Stacking of close-packed layers, with J₁, J₂, J₃, J₄ and K

An infinite stack of close-packed layers has each layer in position A, B or C, unlike the one below. Let σᵢ = +1 if the step to layer i is A→B, B→C or C→A, and −1 otherwise. The energy is the sum over i of w = −J₁σᵢ₋₁σᵢ − J₂σᵢ₋₂σᵢ − J₃σᵢ₋₃σᵢ − J₄σᵢ₋₄σᵢ − Kσᵢ₋₃σᵢ₋₂σᵢ₋₁σᵢ. Bound the least energy per layer, E₀, over all sequences, for (J₁, J₂, J₃, J₄, K) = (1, −3, 1, −2, −2), (−1, −1, −1, −2, −1) and (1, −1, −1, −1, 2).

Call a layer h if its two neighbours have the same position, and c otherwise. Then σ changes sign exactly at the h layers, so the letters fix every term. A sequence is a walk v → v′ on 8 states, the last three symbols, and w(x) is the cost of appending x. For any function u, u(v′) − u(v) telescopes, so E₀ ≥ min [w + u(v′) − u(v)] over all steps. Any cycle's mean cost is an upper bound, and the best u reaches the minimum mean cycle.

For (1, −3, 1, −2, −2), no step is cheaper than appending c to hhh, so E₀ ≥ −1 − 3 − 1 − 2 − 2 = −9. Howard's policy iteration chooses one step p from each state, at first the cheapest. It keeps the best cycle, reroutes the states that miss it, and solves u(v) = w − (cycle mean) + u(v′) along p. The next round takes the steps of least w + u(v′). The table gives each round's p, after rerouting, and its u.

v | w(c) | w(h) | p₁ | u₁ | p₂ | u₂
ccc | 5 | −5 | h | 4 | h | 4
cch | −3 | 3 | h | 6 | h | 6
chc | −1 | 1 | c | 10 | h | 6
chh | −5 | 5 | c | 0 | c | 0
hcc | 1 | −1 | h | 8 | h | 8
hch | 1 | −1 | h | 2 | h | 2
hhc | 3 | −3 | h | 2 | h | 2
hhh | −9 | 9 | c | −4 | c | −4

Gaps are relative to the full range of the energy per layer, from the minimum to the maximum mean cycle, 12.
Round 1: repeating (chh) = 9R gives E₀ ≤ −3. The worst step, chc → hch, gives E₀ ≥ 1 + 2 − 10 = −7, a gap of 33%.
Round 2: repeating (chh) = 9R gives E₀ ≤ −3. Take u = u₂. Then no excess Δ = w + u(v′) − u(v) + 3 is negative:

v | u | Δ(c) | Δ(h)
ccc | 4 | 8 | 0
cch | 6 | 0 | 0
chc | 6 | 4 | 0
chh | 0 | 0 | 4
hcc | 8 | 0 | 0
hch | 2 | 8 | 0
hhc | 2 | 12 | 0
hhh | −4 | 0 | 12

Δ vanishes along chh → hhc → hch → chh, which repeats (chh), the polytype 9R with layers ABCBCACAB, so E₀ = (J₁ + J₂ − 3J₃ + J₄ + K)/3 = −3. No other cycle ties. A cheapest fault, …(chh) hchh (chh)…, pays 4 on chh → hhh. Now vary J₂ alone. As E₀ is concave, certificates at the crossings and limits (not shown) prove the whole table.

a ground state | E₀ | range
(ch) = 4H | 4 + J₂ | J₂ ≤ −9
(chh) = 9R | (J₂ − 6)/3 | −9 ≤ J₂ ≤ 0
(ccch) = 8H | −2 | 0 ≤ J₂ ≤ 2
(ccchhh) = 12H | (−4 − J₂)/3 | 2 ≤ J₂ ≤ 5
(c) = 3C | 2 − J₂ | J₂ ≥ 5

For (−1, −1, −1, −2, −1), no step is cheaper than appending h to ccc, so E₀ ≥ −1 − 1 − 1 − 2 − 1 = −6.

v | w(c) | w(h) | p₁ | u₁
ccc | 6 | −6 | h | −4
cch | −2 | 2 | c | 0
chc | −2 | 2 | c | 0
chh | 2 | −2 | h | 4
hcc | 2 | −2 | h | 0
hch | 2 | −2 | c | 4
hhc | 2 | −2 | h | 4
hhh | −2 | 2 | c | 4

Round 1: repeating (cch) = 6H gives E₀ ≤ −2. Take u = u₁. Then no excess Δ = w + u(v′) − u(v) + 2 is negative:

v | u | Δ(c) | Δ(h)
ccc | −4 | 8 | 0
cch | 0 | 0 | 8
chc | 0 | 0 | 8
chh | 4 | 4 | 0
hcc | 0 | 0 | 0
hch | 4 | 0 | 0
hhc | 4 | 0 | 0
hhh | 4 | 0 | 4

Δ vanishes along cch → chc → hcc → cch, which repeats (cch), the polytype 6H with layers ABCACB, so E₀ = (J₂ + 3J₃ + J₄ + K − J₁)/3 = −2. Other cycles, such as (ccch) = 8H and (chhh) = 8H, have no excess either. In all, 9 steps on 8 states lie on such cycles. The largest eigenvalue of their adjacency matrix is the root 1.2207 of x⁴ − x − 1, whose logarithm, 0.199, is the residual entropy per layer. Now vary J₂ alone.

a ground state | E₀ | range
(ch) = 4H | 3 + J₂ | J₂ ≤ −7
(cch) = 6H | (J₂ − 5)/3 | −7 ≤ J₂ ≤ −1
(ccch) = 8H | −2 | −1 ≤ J₂ ≤ 3
(h) = 2H | 1 − J₂ | J₂ ≥ 3

For (1, −1, −1, −1, 2), no step is cheaper than appending c to cch, so E₀ ≥ −1 − 1 − 1 − 1 − 2 = −6.

v | w(c) | w(h) | p₁ | u₁ | p₂ | u₂ | p₃ | u₃
ccc | 0 | 0 | c | 0 | h | −2 | h | −2
cch | −6 | 6 | c | −8 | c | −4 | c | −4
chc | 0 | 0 | c | −2 | h | 0 | h | 0
chh | 2 | −2 | h | −10 | h | 0 | h | 0
hcc | −2 | 2 | c | −2 | h | 0 | c | −2
hch | −4 | 4 | c | −6 | c | −2 | c | −2
hhc | 2 | −2 | h | −8 | h | −2 | h | −2
hhh | 0 | 0 | c | −8 | c | 0 | c | 0

Gaps are relative to the full range, 5.
Round 1: repeating (c) = 3C gives E₀ ≤ 0. The worst step, ccc → cch, gives E₀ ≥ −8, a gap of 160%.
Round 2: repeating (hc) = 4H gives E₀ ≤ −2. The worst step, hcc → ccc, gives E₀ ≥ −2 − 2 = −4, a gap of 40%.
Round 3: repeating (hc) = 4H gives E₀ ≤ −2. Take u = u₃. Then no excess Δ = w + u(v′) − u(v) + 2 is negative:

v | u | Δ(c) | Δ(h)
ccc | −2 | 2 | 0
cch | −4 | 0 | 12
chc | 0 | 0 | 0
chh | 0 | 2 | 0
hcc | −2 | 0 | 2
hch | −2 | 0 | 8
hhc | −2 | 4 | 0
hhh | 0 | 0 | 2

Δ vanishes along hch → chc → hch, which repeats (ch), the polytype 4H with layers ABCB, so E₀ = J₂ − J₄ − K = −2. Other cycles, such as (ccch) = 8H, have no excess either. In all, 6 steps on 5 states lie on such cycles. The largest eigenvalue of their adjacency matrix is the root 1.2720 of x⁴ − x² − 1, whose logarithm, 0.241, is the residual entropy per layer. Now vary J₃ alone.

a ground state | E₀ | range
(cch) = 6H | (3J₃ − 1)/3 | J₃ ≤ −7/3
(ccch) = 8H | (J₃ − 3)/2 | −7/3 ≤ J₃ ≤ −1
(ch) = 4H | −2 | −1 ≤ J₃ ≤ 1
(c) = 3C | −1 − J₃ | J₃ ≥ 1